Barta bounds for the 3sσ level of CaH²⁰⁺ at R = 0.2

An electron in ℝ³ has H = −½Δ − 20/r_A − 1/r_B in atomic units, with A and B fixed 0.2 apart. With ξ = (r_A+r_B)/0.2 and η = (r_B−r_A)/0.2, 3sσ is f(ξ)g(η), where f has 2 nodes and g has no node. We enclose its energy E without any integral.

Bounds are rounded outwards (lower ones down, upper ones up). Gaps come from the printed bounds.

For E = −50p², 2r_Ar_B(H−E) acts on fg as the sum of
X = −(ξ²−1)∂² − 2ξ∂ + p²(ξ²−1) − 4.2ξ and Y = −(1−η²)∂² + 2η∂ + p²(1−η²) − 3.8η.
X's third eigenvalue α and Y's lowest β grow with p and cancel at 3sσ, so α + β ≥ 0 at some p proves E ≥ −50p². Barta's inequality, applied between the nodes, keeps them within the ranges of Xf/f and Yg/g for trial functions with the right numbers of nodes. These ratios have poles unless Xf and Yg vanish at the nodes.

From below, take p = 0.691, t = (ξ−1)/(ξ+1) in [0,1), and f = (ξ+1)^(2.04) e^(−0.691ξ)h(t). Then Xf/f has the term (1.382×3.04 − 4.2)ξ ≥ 0.00128, and the rest is −4.8593 − 4.1616t − [t(1−t)²h″ + (1 − 0.684t − 3.08t²)h′]/h. Put h = (t−0.2184)(t−0.5978)exp(∫v dt) with v ≈ −0.0017 + 0.0012t, which makes Xf vanish at 0.2184 and 0.5978. That makes the rest
1.3940 − 0.0177t + 0.0122t² − 0.0023t³ + (7×10⁻⁶)t⁴ − (1×10⁻⁶)t⁵,
whose turning and end values are 1.3940 at t = 0, 1.3863 at 1.000 and 1.3863 at 1. Adding the ξ term's 0.00128, α ≥ 1.387.
Put g = exp(∫v dη) with v = 1.404 − 0.192η. Then Yg/g = 0.4775 − 3.8η − 0.4775η² − (1−η²)(1.7792 − 0.5391η + 0.0369η²) + 2η(1.404 − 0.192η)
= −1.3017 − 0.4529η + 0.8809η² − 0.5391η³ + 0.0369η⁴,
whose turning and end values are 0.6080 at η = −1, −1.3755 at 0.40, −1.3612 at 0.79 and −1.3760 at 1. So β ≥ −1.376, α + β ≥ 0.011, and E ≥ −50(0.691)² ≥ −23.88. Here and below, coefficients are shown rounded, but each step and value uses the exact ones.

From above, take p = 0.675, and f = (ξ+1)^(2.11) e^(−0.675ξ)h(t). Then Xf/f has the term (1.35×3.11 − 4.2)ξ ≤ −0.0015, and the rest is −4.959 − 4.452t − [t(1−t)²h″ + (1 − 0.48t − 3.22t²)h′]/h. Put h = (t−0.23)(t−0.61)exp(∫v dt) with v ≈ −0.018 + 0.052t, which makes Xf vanish at 0.23 and 0.61. That makes the rest
1.046 − 0.315t + 0.477t² − 0.100t³ + 0.007t⁴ − 0.003t⁵,
whose turning and end values are 1.046 at t = 0, 0.990 at 0.37 and 1.112 at 1. Adding the ξ term's −0.0015, α ≤ 1.12.
Put g = exp(∫v dη) with v = 1.84 − 0.63η. Then Yg/g = 0.456 − 3.8η − 0.456η² − (1−η²)(2.756 − 2.318η + 0.397η²) + 2η(1.84 − 0.63η)
= −2.300 + 2.198η + 0.643η² − 2.318η³ + 0.397η⁴,
whose turning and end values are −1.140 at η = −1, −2.932 at −0.46, −1.141 at 0.74 and −1.380 at 1. So β ≤ −1.14, α + β ≤ −0.02, and E ≤ −50(0.675)² ≤ −22.78.

At p = 0.691, α's floor 1.387 becomes 0.95 with the node 0.2184 at 0.2084, 0.42 with the node 0.2184 at 0.2284, −1.18 with the node 0.5978 at 0.5878 and 0.66 with the node 0.5978 at 0.6078. At p = 0.691, β's floor −1.376 becomes −4.19 without the coefficient 1.404 and −1.66 without the coefficient −0.192. Without (ξ+1)^(2.04), Xf/f would fall like −2.818ξ and give no bound.

Tuning p, the nodes and the polynomials in the two exponents, of the listed degrees in t and η, gives these bounds on E. It starts from a fit to the finite-difference results below. The slack is how far the floors lie under α and β at the true p.
degrees | lower | upper | gap/(−E) | slack under α, β | time
2, 0 | −32.1 | −11.9 | 85% | 4×10⁻⁶, 2 | 80 ms
2, 1 | −24.1 | −20.0 | 17% | 4×10⁻⁶, 0.1 | 50 ms
3, 2 | −23.83 | −23.12 | 3.0% | <10⁻⁶, 0.03 | 70 ms
3, 3 | −23.77 | −23.60 | 0.72% | <10⁻⁶, 0.008 | 80 ms
4, 4 | −23.747 | −23.706 | 0.17% | <10⁻⁶, 0.003 | 90 ms
5, 6 | −23.7395 | −23.7354 | 0.017% | <10⁻⁶, 0.0004 | 0.2 s
6, 8 | −23.73850 | −23.73792 | 0.0024% | <10⁻⁶, 8×10⁻⁵ | 0.1 s

Finite differences, uncertified, give E ≈ −23.7383 and α = −β ≈ 1.348, with f vanishing at t ≈ 0.220 and 0.599. At degree 2, the best Yg/g touches its floor at 0.40 (weight 0.59) and 1.00 (weight 0.41), the weights being the Lagrange multipliers of the search for the highest floor. As a distribution these have ⟨η⟩ = 0.65 and ⟨η²⟩ = 0.50, against the true 0.65 and 0.52.